Barta and Temple with polynomials for a quadratic-plus-quartic potential in a ball

A particle in the unit ball, with ψ = 0 on the boundary, has H = −∇² + V with V = −2r² − 12r⁴ (ħ²/2m = 1). E₀ is its lowest energy. Enclose E₀.

Bounds are rounded outwards (lower ones down, upper ones up), the second level without V is rounded down, and energy variances are rounded up. Gaps and percentages come from the rounded numbers as printed.

The ground state has no node, so work among radial states. Here ∇²ψ = ψ″ + 2ψ′/r, with weight r².

If ψ > 0 inside, Barta's inequality gives E₀ ≥ inf U, where U = Hψ/ψ.

For ψ = (1 − r²)(1 − r²/4) = 1 − 5r²/4 + r⁴/4, Hψ = 15/2 − 7r² − 19r⁴/2 + 29r⁶/2 − 3r⁸, and
  (2 − r)(1 − r)(1 + r)(2 + r)(U − 59/8) = 1/2 + 71r²/8 − 363r⁴/8 + 58r⁶ − 12r⁸ = (r² − 1/2)²[r²(46 − 12r²) + 23/24] + (8/3)(r² − 5/16)² ≥ 0
so E₀ ≥ 59/8 = 7.375.

Without V the second level of this sector is 4π² > 39. As
  V + 14 = 14 − 2r² − 12r⁴ = (1 − r²)(14 + 12r²) ≥ 0
H's second level is E₁ ≥ 39 − 14 = 25 = ρ. If E₁ ≥ ρ, then (H − E₀)(H − ρ) ≥ 0, so a state of mean energy η < ρ and variance σ² gives Temple's bounds η − σ²/(ρ − η) ≤ E₀ ≤ η.

For ψ = 1 − 4r²/3 + r⁴/3, (H − 8)ψ = 2r² − 12r⁴ + 46r⁶/3 − 4r⁸. Averaging over the normalized measure, ⟨rⁿ⟩ = 3/(n + 3). Then
  ‖ψ‖² = ⟨1 − 8r²/3 + 22r⁴/9 − 8r⁶/9 + r⁸/9⟩ = 1 − 8/5 + 22/21 − 8/27 + 1/33 = 1888/10395
  (ψ, (H − 8)ψ) = ⟨2r² − 44r⁴/3 + 32r⁶ − 256r⁸/9 + 94r¹⁰/9 − 4r¹²/3⟩ = 6/5 − 44/7 + 32/3 − 256/33 + 94/39 − 4/15 = −496/15015
  ‖(H − 8)ψ‖² = ⟨4r⁴ − 48r⁶ + 616r⁸/3 − 384r¹⁰ + 2980r¹²/9 − 368r¹⁴/3 + 16r¹⁶⟩ = 12/7 − 16 + 56 − 1152/13 + 596/9 − 368/17 + 48/19 = 53008/264537
so η = 8 + (−496/15015)/(1888/10395) = 11993/1534 and σ² = (53008/264537)/(1888/10395) − (279/1534)² < 1.08. Thus E₀ ≥ 11993/1534 − 1.08/(25 − 11993/1534) > 7.7552.

So 7.7552 ≤ E₀ ≤ 7.8182, a gap of 0.63% of the kinetic energy (10.0). Numerically (uncertified) E₀ ≈ 7.81486. On the same scale the lower bounds 7.3750 and 7.7552 miss it by 4.4% and 0.60%, and the upper by 0.033%.